A Delsarte–Yudin test of orthogonal simplices with 2, 2 and 4 vertices as a ground state of −ln r on S⁴

N = 8 classical particles lie on the unit sphere in ℝ⁵, and r is the chord between two. The energy E sums −ln r over all 28 pairs, and E₀ is its minimum. The candidate is the vertices of regular simplices of 2, 2 and 4 points, centred at 0 in mutually orthogonal subspaces.

Bounds are rounded outwards (lower ones down, upper ones up). Unlike other decimals, differences from a bound (also as percentages) use its printed value, and shares of the slack are rounded so that they add up.

The simplices contain 2 pairs with inner product −1 and 6 pairs with inner product −1/3, and the other 20 pairs are orthogonal.

With t = x·y = 1 − r²/2, a pair has f(t) = −½ ln(2 − 2t). The zonal polynomials of S⁴ are P₁ = t, P₂ = (5t² − 1)/4, P₃ = (7t³ − 3t)/4, P₄ = (21t⁴ − 14t² + 1)/8, … Decimals are calculated from unrounded values, and then rounded.
t | partners n (mean) | f | P₂ | P₃ | P₄
−1 | 1/2 | −0.6931472 | 1 | −1 | 1
−1/3 | 3/2 | −0.4904146 | −1/9 | 5/27 | −1/27
0 | 5 | −0.3465736 | −1/4 | 0 | 1/8
So E/N = ½ Σ n f = −1.407532. The candidate's structure factors S_k = 1 + Σ n P_k are S₁ = 0, S₂ = 1/12, S₃ = 7/9, S₄ = 149/72, so it's a 1-design. Any configuration's S_k are sums of squares, and for h = Σ c_k P_k,
2E/N = 8c₀ − h(1) + Σ n (f − h) + Σ_(k≥1) c_k S_k.
A bound needs h ≤ f and c₁, c₂, … ≥ 0.

Interpolating f at its own −1, −1/3, −1/3, 0, 0 gives Newton coefficients −0.6931472, 0.3040988, 0.1063518, 0.06321757, 0.04436647, and h = −0.2935264 + 0.5587836 P₁ + 0.2206394 P₂ + 0.07837811 P₃ + 0.01690151 P₄. It proves E₀/N ≥ −1.46470, and misses the candidate by (c₂S₂ + c₃S₃ + c₄S₄)/2 ≈ 0.0572.

In an ideal 2-design, the 7 partners would have Σt = −1, Σt² = 3/5. Radau quadrature puts them at −1 and the root of 15t + 1, with weights 0.57, 6.43. The divided differences of f at −1, −1/15, −1/15 are
order 0: −0.6931472, −0.3788429, −0.3788429
order 1: 0.3367546, 0.46875
order 2: 0.1414236
Newton's products expand as
t + 1 = 1 + P₁
(t + 1)(t + 1/15) = 4/15 + (16/15) P₁ + (4/5) P₂
So h = −0.3186796 + 0.4876065 P₁ + 0.1131389 P₂. The slack f − h = (t + 1)(t + 1/15)² f⁽³⁾(ξ)/6 is nonnegative, like every derivative of f. Hence E₀/N ≥ (8c₀ − h(1))/2 ≈ (8 × (−0.3186796) − 0.2820658)/2, and
−1.41576 ≤ E₀/N ≤ −1.40753.

These bounds differ by 0.00823, which is 1.9% of the 0.440 saved over random positions. Of the slack, 30.8% comes from t = −1/3, 11.9% from t = 0 and 57.3% from S₂. The candidate is not a ground state: numerical descent reaches a verified E/N ≤ −1.40837, which is below the candidate's E/N by 0.000838, or 10% of the gap. So −1.41576 ≤ E₀/N ≤ −1.40837.

Lower degrees give −1.447 (degree 1, contacts at −0.143).